Handy–Bessis bounds for the asymmetric double well x⁴ + 2x³ − 0.25x² − x

A particle on the whole line has H = p² + V, with V = x⁴ + 2x³ − 0.25x² − x and ħ = 2m = 1. V has a local minimum of −0.754 at x ≈ −1.47; a local minimum of −0.286 at x ≈ 0.397; a local maximum of 0.259 at x ≈ −0.428. Bound the lowest level, E₀.

Bounds, including derived ones, are rounded outwards (lower ones down, upper ones up). Widths come from the printed numbers.

The lowest state has no node, so μₜ = ∫xᵗψ dx are the moments of a positive measure. For a test function h, (H − E)h = R with
  R = −h″ + (x⁴ + 2x³ − 0.25x² − x − E)h.
At E = E₀, ∫Rψ dx = 0. Taking h = xᵗ gives
  μₜ₊₄ + 2μₜ₊₃ − 0.25μₜ₊₂ − μₜ₊₁ − Eμₜ − t(t − 1)μₜ₋₂ = 0
With μ₀ = 1, in terms of E, μ₁, μ₂ and μ₃,
  μ₄ = E + μ₁ + 0.25μ₂ − 2μ₃
  μ₅ = −2E − 2μ₁ + Eμ₁ + 0.5μ₂ + 4.25μ₃
  μ₆ = (32 + 68E + 68μ₁ − 32Eμ₁ − 15μ₂ + 16Eμ₂ − 128μ₃)/16
  μ₇ = (−64 − 128E − 32μ₁ + 68Eμ₁ + 36μ₂ − 32Eμ₂ + 241μ₃ + 16Eμ₃)/16

Their Hankel matrix must be positive. For instance,
  μ₂μ₄ − μ₃² = Eμ₂ + μ₁μ₂ + 0.25μ₂² − 2μ₂μ₃ − μ₃² ≥ 0
Where that fails, some h has R > 0, which the integral above forbids at E₀. At E = −0.24,
  h = x⁴ + 3x³ − 8x² − 14x + 33
  h″ = 12x² + 18x − 16
  R = x⁸ + 5x⁷ − 2.25x⁶ − 31.75x⁵ + 4.24x⁴ + 78.22x³ − 8.17x² − 54.36x + 23.92
R is positive, with minimum 0.22 at x ≈ −1.51. As h > 0 too, the local energy E + R/h exceeds E, and E₀ > −0.24 (Barta).
At E = 1.3,
  h = x⁶ + 3x⁵ − 20x⁴ − 50x³ + 160x² + 200x − 400
  h″ = 30x⁴ + 60x³ − 240x² − 300x + 320
  R = x¹⁰ + 5x⁹ − 14.25x⁸ − 91.75x⁷ + 60.7x⁶ + 548.6x⁵ + 6x⁴ − 1005x³ − 68x² + 440x + 200
R is positive, with minimum 28 at x ≈ −2.14. Here h changes sign at x ≈ −2.33 and 1.39. Kept only where h < 0, so that hR < 0, the test function is a trial state of energy below E, so E₀ < 1.3.
The table has the best bounds found as more moments are used, each with an exactly checked h. Diagonalization guides the search for E. The interval's width is relative to the first excitation energy, E₁ − E₀ ≈ 1.76.

moments up to | matrix size | E₀ | width | seconds
x⁴ | 3 | ≥ −0.76 | — | 0.02
x⁶ | 4 | ≥ −0.76 | — | 0.02
x⁸ | 5 | ≥ −0.18 | — | 0.03
x¹⁰ | 6 | [0.15, 1.09] | 0.53 | 0.03
x¹² | 7 | [0.15, 0.69] | 0.31 | 0.04
x¹⁴ | 8 | [0.473, 0.69] | 0.12 | 0.05
x¹⁶ | 9 | [0.484, 0.544] | 0.034 | 0.07
x²⁰ | 11 | [0.5084, 0.528] | 0.011 | 0.07
x²⁴ | 13 | [0.5121, 0.5137] | 9.1×10⁻⁴ | 0.1
x²⁸ | 15 | [0.51256, 0.51299] | 2.4×10⁻⁴ | 0.1
x³² | 17 | [0.512865, 0.512895] | 1.7×10⁻⁵ | 0.2
x⁴⁰ | 21 | [0.51288174, 0.51288234] | 3.4×10⁻⁷ | 0.3

Any positive factor may multiply both the measure and the test function, which changes the recursion. With moments up to x¹⁴, and factors scaled to the diagonalized state's size:

factor | E₀ | width
exp(−0.1x²) | [0.45, 0.57] | 0.068
exp(−0.3x²) | [0.45, 0.548] | 0.056
exp(−0.7x²) | [0.491, 0.534] | 0.024

With the factor exp(−0.7x²),
  R = −h″ + 2.8xh′ + (x⁴ + 2x³ − 2.21x² − x + 1.4 − E)h
  μₜ₊₄ + 2μₜ₊₃ − 2.21μₜ₊₂ − μₜ₊₁ + [1.4(2t + 1) − E]μₜ − t(t − 1)μₜ₋₂ = 0
At E = 0.1,
  h = x⁴ − 2x³ + 2x² − x + 5
  h′ = 4x³ − 6x² + 4x − 1
  h″ = 12x² − 12x + 4
  R = x⁸ − 4.21x⁶ + 6.42x⁵ + 13.08x⁴ − 9.19x³ − 8.25x² + 2.9x + 2.5
R is positive, with minimum 0.69 at x ≈ −0.516. Also h > 0, so E₀ > 0.1.
At E = 0.54,
  h = x⁸ − 2x⁷ − 5x⁶ + 9.8x⁵ − 9.6x⁴ + 54x³ − 62x² + 51.4x − 140.5
  h′ = 8x⁷ − 14x⁶ − 30x⁵ + 49x⁴ − 38.4x³ + 162x² − 124x + 51.4
  h″ = 56x⁶ − 84x⁵ − 150x⁴ + 196x³ − 115.2x² + 324x − 124
  R = x¹² − 11.21x¹⁰ + 3.22x⁹ + 46.31x⁸ − 22.778x⁷ − 86.884x⁶ + 47.288x⁵ + 79.544x⁴ − 28.554x³ − 26.215x² + 4.624x + 3.17
R is positive, with minimum 0.19 at x ≈ −0.428. Here h changes sign at x ≈ −2.82 and 2.13, so E₀ < 0.54.

moments up to | E₀ with this factor | width | seconds
x⁴ | ≥ −5.46 | — | 0.02
x⁶ | [−0.94, 1.84] | 1.6 | 0.02
x⁸ | [0.25, 1.07] | 0.47 | 0.02
x¹⁰ | [0.34, 0.75] | 0.23 | 0.03
x¹² | [0.41, 0.535] | 0.071 | 0.04
x¹⁴ | [0.491, 0.534] | 0.024 | 0.04
x¹⁶ | [0.5098, 0.525] | 0.0086 | 0.05
x²⁰ | [0.5120, 0.51334] | 7.6×10⁻⁴ | 0.07
x²⁴ | [0.51282, 0.512928] | 6.1×10⁻⁵ | 0.1
x²⁸ | [0.5128800, 0.512890] | 5.7×10⁻⁶ | 0.2
x³² | [0.5128812, 0.51288213] | 5.3×10⁻⁷ | 0.2
x⁴⁰ | [0.51288194, 0.51288196] | 1.1×10⁻⁸ | 0.5

Perturbation theory about the oscillator 1.96x², whose lowest state is exp(−0.7x²), multiplies that state by 1 + h₁ + h₂ + …, with
  h₁ = (−1800x + 2391x² − 2800x³ − 1050x⁴)/11760
  h₂ = (41004000x + 321228810x² − 949200x³ + 187942167x⁴ + 3292800x⁵ + 34432300x⁶ + 41160000x⁷ + 7717500x⁸)/1936166400
Its partial sums, of the terms as rounded, compare with the best bounds on E₀ as follows.

order | energy term | sum | (sum − nearer bound)/(E₁ − E₀)
0 and 1 | 1947/1960 ≈ 0.993 | 0.993 | 0.27
2 | ≈ −0.332 | 0.661 | 0.084
3 | ≈ 0.330 | 0.991 | 0.27
4 | ≈ −1.409 | −0.418 | −0.53
5 | ≈ 5.171 | 4.753 | 2.4
6 | ≈ −24.032 | −19.279 | −11

Let E* be the lowest level for V = x⁴ + 2x³ − 0.25x² − 0.5x. With test functions exp(−0.7x²) h,
  R = −h″ + 2.8xh′ + (x⁴ + 2x³ − 2.21x² − 0.5x + 1.4 − E)h
  μₜ₊₄ + 2μₜ₊₃ − 2.21μₜ₊₂ − 0.5μₜ₊₁ + [1.4(2t + 1) − E]μₜ − t(t − 1)μₜ₋₂ = 0
  μ₄ = −1.4 + E + 0.5μ₁ + 2.21μ₂ − 2μ₃
  μ₅ = 2.8 − 2E − 5.2μ₁ + Eμ₁ − 3.92μ₂ + 6.21μ₃
  μ₆ = (−66940 + 62100E + 115050μ₁ − 20000Eμ₁ + 57241μ₂ + 10000Eμ₂ − 163400μ₃)/10000
At E = −0.4,
  h = x⁴ − x³ + 2x² − 0.6x + 3
  h′ = 4x³ − 3x² + 4x − 0.6
  h″ = 12x² − 6x + 4
  R = x⁸ + x⁷ − 2.21x⁶ + 5.11x⁵ + 10.88x⁴ − 3.874x³ − 3.53x² + 1.74x + 1.4
R is positive, with minimum 0.59 at x ≈ −0.445. Also h > 0, so E* > −0.4.
At E = 0.6,
  h = x⁶ − 5x⁴ + 10x³ − 8x² + 13x − 18
  h′ = 6x⁵ − 20x³ + 30x² − 16x + 13
  h″ = 30x⁴ − 60x² + 60x − 16
  R = x¹⁰ + 2x⁹ − 7.21x⁸ − 0.5x⁷ + 40.65x⁶ − 22.6x⁵ − 69.32x⁴ + 31.27x³ + 42.08x² − 4.2x + 1.6
R is positive, with minimum 1.5 at x ≈ 0.0477. Here h changes sign at x ≈ −3.11 and 1.39, so E* < 0.6.
Moments up to x⁴⁰ put E* in [0.11252622, 0.11252624], and E* − E₀ in [−0.40035574, −0.40035570].